Ground-state bootstrap of a soft mode with three components

On the whole of ℝ³, with ħ = 1, H = ½(p_x² + p_y² + p_z²) + V and
  V = −0.5(x² + y² + z²) + 0.5(x² + y² + z²)² − 2(x²y² + x²z² + y²z²) + 0.5(x² + y² + z²)³.
Bound the ground energy E₀ on both sides.

Bounds, including derived ones, are rounded outwards (lower ones down, upper ones up). Widths, growth factors and percentages come from the printed numbers, and keep two significant digits.

Expanded, V = 0.5x⁶ + 1.5x⁴y² + 1.5x⁴z² + 1.5x²y⁴ + 3x²y²z² + 1.5x²z⁴ + 0.5y⁶ + 1.5y⁴z² + 1.5y²z⁴ + 0.5z⁶ + 0.5x⁴ − x²y² − x²z² + 0.5y⁴ − y²z² + 0.5z⁴ − 0.5x² − 0.5y² − 0.5z². The ground state is invariant under z → −z, y → −y, x → −x, (y, z) → (z, y) and (x, y) → (y, x). The partial derivatives of V are
  V_x = 3x⁵ + 6x³y² + 6x³z² + 3xy⁴ + 6xy²z² + 3xz⁴ + 2x³ − 2xy² − 2xz² − x
  V_y = 3x⁴y + 6x²y³ + 6x²yz² + 3y⁵ + 6y³z² + 3yz⁴ − 2x²y + 2y³ − 2yz² − y
  V_z = 3x⁴z + 6x²y²z + 6x²z³ + 3y⁴z + 6y²z³ + 3z⁵ − 2x²z − 2y²z + 2z³ − z
Stationarity, ⟨[H, O]⟩ = 0, gives
  O = xp_x: ⟨p_x²⟩ = 3⟨x⁶⟩ + 6⟨x⁴y²⟩ + 6⟨x⁴z²⟩ + 3⟨x²y⁴⟩ + 6⟨x²y²z²⟩ + 3⟨x²z⁴⟩ + 2⟨x⁴⟩ − 2⟨x²y²⟩ − 2⟨x²z²⟩ − ⟨x²⟩
So E₀ = ⟨ε⟩, with ε = 2x⁶ + 6x⁴y² + 6x⁴z² + 6x²y⁴ + 12x²y²z² + 6x²z⁴ + 2y⁶ + 6y⁴z² + 6y²z⁴ + 2z⁶ + 1.5x⁴ − 3x²y² − 3x²z² + 1.5y⁴ − 3y²z² + 1.5z⁴ − x² − y² − z².

Every state has ⟨O†O⟩ ≥ 0, and the ground state also has ⟨O†[H, O]⟩ ≥ 0, as O cannot lower its energy. For O = ∂_x + W, with a polynomial W, these are ⟨P⟩ ≥ 0 and ⟨N⟩ ≥ 0, where
  P = xV_x + W² − W_x, N = ½V_xx − 2WV_x + 0.5|∇W|², and likewise in the other variables.

From below:
  O = ∂_x + 1.2x + 0.83x³ + 0.36xy² + 0.36xz²: P₁ = 3.6889x⁶ + 6.5976x⁴y² + 6.5976x⁴z² + 3.1296x²y⁴ + 6.2592x²y²z² + 3.1296x²z⁴ + 3.992x⁴ − 1.136x²y² − 1.136x²z² − 2.05x² − 0.36y² − 0.36z² − 1.2
  O = ∂_y + 1.2y + 0.36x²y + 0.83y³ + 0.36yz²: P₂ = 3.1296x⁴y² + 6.5976x²y⁴ + 6.2592x²y²z² + 3.6889y⁶ + 6.5976y⁴z² + 3.1296y²z⁴ − 1.136x²y² + 3.992y⁴ − 1.136y²z² − 0.36x² − 2.05y² − 0.36z² − 1.2
  O = ∂_z + 1.2z + 0.36x²z + 0.36y²z + 0.83z³: P₃ = 3.1296x⁴z² + 6.2592x²y²z² + 6.5976x²z⁴ + 3.1296y⁴z² + 6.5976y²z⁴ + 3.6889z⁶ − 1.136x²z² − 1.136y²z² + 3.992z⁴ − 0.36x² − 0.36y² − 2.05z² − 1.2
  ε − 0.5P₁ − 0.5P₂ − 0.5P₃ = 0.15555x⁶ + 1.1364x⁴y² + 1.1364x⁴z² + 1.1364x²y⁴ + 2.6112x²y²z² + 1.1364x²z⁴ + 0.15555y⁶ + 1.1364y⁴z² + 1.1364y²z⁴ + 0.15555z⁶ − 0.496x⁴ − 1.864x²y² − 1.864x²z² − 0.496y⁴ − 1.864y²z² − 0.496z⁴ + 0.385x² + 0.385y² + 0.385z² + 1.8
This equals 1.756 + Σ vᵀGv, where the positive pivots of G's Gaussian elimination show that it is a sum of squares:
  v = (z², y², x², 1), G = [0.034, 0.03, 0.03, −0.036; 0.03, 0.034, 0.03, −0.036; 0.03, 0.03, 0.034, −0.036; −0.036, −0.036, −0.036, 0.044], pivots ≈ 0.034, 0.0075, 0.0059, 0.0026
  v = (xz², xy², x³, x), G = [0.5804, 0.4356, 0.2777, −0.481; 0.4356, 0.5804, 0.2777, −0.481; 0.2777, 0.2777, 0.15555, −0.265; −0.481, −0.481, −0.265, 0.457], pivots ≈ 0.58, 0.25, 0.0037, 4.3×10⁻⁴
  v = (yz², y³, x²y, y), G = [0.5804, 0.2777, 0.435, −0.481; 0.2777, 0.15555, 0.278, −0.265; 0.435, 0.278, 0.581, −0.481; −0.481, −0.265, −0.481, 0.457], pivots ≈ 0.58, 0.023, 0.040, 4.7×10⁻⁴
  v = (z³, y²z, x²z, z), G = [0.15555, 0.278, 0.278, −0.265; 0.278, 0.581, 0.435, −0.481; 0.278, 0.435, 0.581, −0.481; −0.265, −0.481, −0.481, 0.457], pivots ≈ 0.16, 0.084, 0.039, 6.4×10⁻⁴
Hence E₀ ≥ 1.756.

From above:
  O = ∂_x + 3.7x: N₄ = −22.2x⁶ − 44.4x⁴y² − 44.4x⁴z² − 22.2x²y⁴ − 44.4x²y²z² − 22.2x²z⁴ − 7.3x⁴ + 23.8x²y² + 23.8x²z² + 1.5y⁴ + 3y²z² + 1.5z⁴ + 10.4x² − y² − z² + 6.345
  O = ∂_y + 3.7y: N₅ = −22.2x⁴y² − 44.4x²y⁴ − 44.4x²y²z² − 22.2y⁶ − 44.4y⁴z² − 22.2y²z⁴ + 1.5x⁴ + 23.8x²y² + 3x²z² − 7.3y⁴ + 23.8y²z² + 1.5z⁴ − x² + 10.4y² − z² + 6.345
  O = ∂_z + 3.7z: N₆ = −22.2x⁴z² − 44.4x²y²z² − 44.4x²z⁴ − 22.2y⁴z² − 44.4y²z⁴ − 22.2z⁶ + 1.5x⁴ + 3x²y² + 23.8x²z² + 1.5y⁴ + 23.8y²z² − 7.3z⁴ − x² − y² + 10.4z² + 6.345
  −ε − 0.12N₄ − 0.12N₅ − 0.12N₆ = 0.664x⁶ + 1.992x⁴y² + 1.992x⁴z² + 1.992x²y⁴ + 3.984x²y²z² + 1.992x²z⁴ + 0.664y⁶ + 1.992y⁴z² + 1.992y²z⁴ + 0.664z⁶ − 0.984x⁴ − 3.072x²y² − 3.072x²z² − 0.984y⁴ − 3.072y²z² − 0.984z⁴ − 0.008x² − 0.008y² − 0.008z² − 2.2842
This equals −3.17 + Σ vᵀGv:
  v = (z², y², x², 1), G = [0.626, 0.206, 0.664, −0.684; 0.206, 0.154, 0.294, −0.299; 0.664, 0.294, 0.964, −0.879; −0.684, −0.299, −0.879, 0.8858], pivots ≈ 0.63, 0.086, 0.19, 0.034
  v = (xz², xy², x³, x), G = [0.914, 1.121, 0.5105, −1.12; 1.121, 1.992, 0.996, −1.83; 0.5105, 0.996, 0.664, −0.974; −1.12, −1.83, −0.974, 1.75], pivots ≈ 0.91, 0.62, 0.16, 0.0044
  v = (yz², y³, y), G = [0.884, 0.5055, −0.652; 0.5055, 0.664, −0.569; −0.652, −0.569, 0.59], pivots ≈ 0.88, 0.37, 0.0065
  v = (z³, y²z, x²z, z), G = [0.664, 0.554, 0.539, −0.805; 0.554, 0.981, 0.871, −1.09; 0.539, 0.871, 0.971, −1.08; −0.805, −1.09, −1.08, 1.36], pivots ≈ 0.66, 0.52, 0.19, 0.0073
Hence E₀ ≤ 3.17.

Give weight 1 to x, y and z and weight 3 to each momentum. Both conditions, for all O up to a total weight, and stationarity, for products of two such O, form a semidefinite program in the moments. Its least and greatest ⟨H⟩ bound E₀, and its duals are checked exactly. The width between the bounds is relative to the zero-point energy, E₀ − min V ≈ 2.14.

constraints | free moments | lower | upper | width | seconds
⟨V⟩ with position moments only | 6 | −0.2602 | none | — | 0.03
weight 3, without ⟨O†[H, O]⟩ ≥ 0 | 6 | 1.77 | none | — | 0.07
weight 3 (23 operators) | 8 | 1.77 | 2.78 | 0.47 | 0.09
weight 4 (47 operators) | 16 | 1.830 | 1.906 | 0.036 | 0.2
weight 5 (86 operators) | 26 | 1.8750 | 1.8804 | 0.0025 | 0.4
weight 6 (150 operators) | 40 | 1.877394 | 1.87762 | 1.1×10⁻⁴ | 0.7
weight 7 (249 operators) | 61 | 1.87748803 | 1.87748852 | 2.3×10⁻⁷ | 2

Trial states give E₀ ≤ 1.902 (Hartree product) and E₀ ≤ 1.87748852 (24 oscillator states a variable). The bootstrap's upper bound passes the first at weight 5.

With constraints left out at weight 5, each bound's distance from the opposite end of the best interval, [1.87748803, 1.87748852], grows by the factor in brackets:

restriction | lower | upper
momenta appear in no product | 1.866 (×4.6) | 2.58 (×240)
no O above weight 3 mixes variables | 1.807 (×28) | 2.40 (×180)
no O above weight 3 mixes three variables | 1.8749 (×1.0) | 1.8837 (×2.1)
⟨O†O⟩ only without momenta | 0.90 (×390) | 2.13 (×87)
⟨O†O⟩ only to weight 4 | 1.839 (×15) | 1.903 (×8.8)

The same constraints bound other means. The further columns are uncertified.

mean of | certified at weight 5 | a loose optimum at weight 3, without ⟨O†[H, O]⟩ ≥ 0 | Hartree product state
x² | [0.2500, 0.2515] | 0.2561 | 0.25
x²y² | [0.05773, 0.05864] | 0.073 | 0.060
x⁴ | [0.1640, 0.1658] | 0.1697 | 0.16
p_x² | [1.0509, 1.0535] | 1.01 | 1.06

The loose optimum has ⟨x⁴⟩/⟨x²⟩² = 2.59, while the true ratio is in [2.592, 2.653]. O = x − 0.12x³ − 0.07xy² − 0.07xz² has zero mean, ⟨O[H, O]⟩ ≤ 0.3908 and ⟨O²⟩ ≥ 0.1983, so E₁ − E₀ ≤ 1.971 (diagonalization gives 1.964). A Gaussian with variances 0.23, 0.23 and 0.23 gives E₀ ≤ 2.004, above the best upper bound by 5.9% of the zero-point energy.